Pairing of 34 active spin-½ fermions in momentum shells of a periodic square: quasi-spin bounds

Above three frozen levels, the model keeps four levels at ε = 0, 1, 4, 5 (in model units), with room for Ω = 4, 8, 4, 4 time-reversed pairs. All 34 spin-½ fermions are paired (seniority 0). With p_j pairs in level j, and S₊ = Σ S_j₊ creating a pair in any state,
H = 2 p₂ + 8 p₃ + 10 p₄ − G S₊S₋, G = 0.4.
Bound the lowest energy E in this sector.

Bounds are rounded outwards (lower ones down, upper ones up), and the terms that go into them to the safe side. Gaps come from the printed numbers, unless stated otherwise.

The levels are quasi-spins 2, 4, 2, 2, with S_j₊S_j₋ = p_j(Ω_j − p_j + 1). The Fermi sea p = (4, 8, 4, 1) gives E ≤ 58 − 0.4·(4·1 + 8·1 + 4·1 + 1·4) = 50. The total quasi-spin is ≤ 10, so its Casimir gives S₊S₋ ≤ 17·4 = 68 and E ≥ 58 − 0.4·68 = 30.8. The state φ that attains 68 fills each level to 17/20, and has energy (17/20)·88 − 27.2 ≤ 47.60.

Hole pairs as bosons. The full levels have Σ 2ε_jΩ_j = 88, and S₊S₋ = S₋S₊ + 14. Since Ω_j − p_j ≥ S_j₋S_j₊/Ω_j, Cauchy–Schwarz shows that each of the 3 missing pairs takes away at most z, for any z > 10 with G Σ Ω_j/(z − 2ε_j) ≤ 1. At z = 14.288 that sum is 0.4·(4/14.288 + 8/12.288 + 4/6.288 + 4/4.288) < 1, so E ≥ 88 − 5.6 − 3·14.288 ≥ 39.53.

Cauchy–Schwarz. Here the hole ordering S₊S₋ = S₋S₊ + 14 does better. With weights w = 0.126, 0.299, 0.28, 0.295 of sum 1, S₋S₊ ≤ Σ S_j₋S_j₊/w_j, so H ≥ Σ f_j(p_j) − 5.6 with convex f_j:
f₁ = −(0.4/0.126)(p + 1)(4 − p), increments −6.35, 0, 6.35, 12.70
f₂ = 2 p − (0.4/0.299)(p + 1)(8 − p), increments −6.03, −3.35, −0.68, 2.00, 4.68, 7.35, 10.03, 12.70
f₃ = 8 p − (0.4/0.28)(p + 1)(4 − p), increments 5.14, 8.00, 10.86, 13.71
f₄ = 10 p − (0.4/0.295)(p + 1)(4 − p), increments 7.29, 10.00, 12.71, 15.42
The 17 smallest increments end at 12.70 (next: 12.71) and give p = (4, 8, 3, 2), so E ≥ 0 + 16 + 18.285 + 11.864 − 5.6 ≥ 40.54.

Two-level pieces. Write H as a sum of three pieces, each with one step of the spectrum and a share of G, so that E is at least the sum of their minima. With q pairs above level k, a piece is tridiagonal in q, for two quasi-spins that Perron–Frobenius makes maximal.
k | piece | quasi-spins | q | lowest ≥
1 | 2 q − 0.004 S₊S₋ | 2, 8 | 13 to 16 | 25.774
2 | 6 q − 0.284 S₊S₋ | 6, 4 | 5 to 8 | 17.410
3 | 2 q − 0.112 S₊S₋ | 8, 2 | 1 to 4 | −1.910
Piece 1 has diagonal (25.776, 27.808, 29.856, 31.92) and off-diagonal −0.004·(√168, √180, √96). Shifted by −25.774, its pivots are 0.00200, 0.690, 4.08, 6.1 > 0.
Piece 2 has diagonal (20.912, 24.64, 29.504, 35.504) and off-diagonal −0.284·(√216, √308, √240). Shifted by −17.410, its pivots are 3.50, 2.26, 1.08, 0.15 > 0.
Piece 3 has diagonal (−0.24, −0.032, 0.624, 1.728) and off-diagonal −0.112·(√96, √180, √168). Shifted by 1.910, its pivots are 1.67, 1.16, 0.582, 0.019 > 0.
Summing all three, E ≥ 41.27.

Barta. No off-diagonal element of H is positive, so E is at least the least local energy Hψ/ψ of any ψ > 0. With the amplitude Π x_j^p_j on each placement of the 17 pairs, Hψ/ψ = Σ 2ε_j p_j − G[17 + (Σ p_j/x_j)(Σ (Ω_j − p_j) x_j)]. For x = 1, 0.86, 0.44, 0.3, the five lowest of the 20 fillings p and the highest are
(1, 8, 4, 4): 88 − 0.4·(17 + 32.7266·3) ≥ 41.928
(4, 5, 4, 4): 82 − 0.4·(17 + 32.2382·2.58) ≥ 41.930
(4, 8, 1, 4): 64 − 0.4·(17 + 28.9084·1.32) ≥ 41.936
(4, 8, 4, 1): 58 − 0.4·(17 + 25.7266·0.9) ≥ 41.938
(2, 7, 4, 4): 86 − 0.4·(17 + 32.5638·2.86) ≥ 41.947
(3, 8, 4, 2): 68 − 0.4·(17 + 28.06·1.6) ≥ 43.241
So E ≥ 41.928.

The projected BCS state (S₁₊ + 0.85 S₂₊ + 0.41 S₃₊ + 0.28 S₄₊)¹⁷|0⟩/17! has a squared norm of about 0.000196, the t¹⁷ coefficient of (1 + t)⁴ (1 + 0.7225 t)⁸ (1 + 0.1681 t)⁴ (1 + 0.0784 t)⁴. It has ⟨p⟩ ≈ 3.84, 7.56, 3.15, 2.46 and, from unrounded values, Σ 2ε_j⟨p_j⟩ ≤ 64.87086 and ⟨S₊S₋⟩ ≥ 56.08754, so E ≤ 64.87086 − 0.4·56.08754 ≤ 42.4359. Barta's least and greatest local energies Hψ/ψ for a converged ψ > 0 (20 components, 10 ms) give 42.4303 ≤ E ≤ 42.4304, with ⟨p⟩ ≈ 3.84, 7.55, 3.14, 2.47. That upper bound is a gain of 7.5696 on the sea, of which this projected state misses 0.073%.

The column G = 0.4 gives the gap from each lower bound above to 42.4304, as a share of that gain. The other two use their own gains, and retuned, unrounded bounds.
method | G = 0.1 | G = 0.4 | G = 1.6 | time
Casimir | 1506% | 154% | 25% | <1 ms
bosons | 145% | 38% | 16% | 50 ms
Cauchy–Schwarz | 3.4% | 25% | 16% | 30 ms
two-level pieces | 186% | 15% | 0.74% | 40 ms
Barta | 62% | 6.6% | 0.26% | 10 ms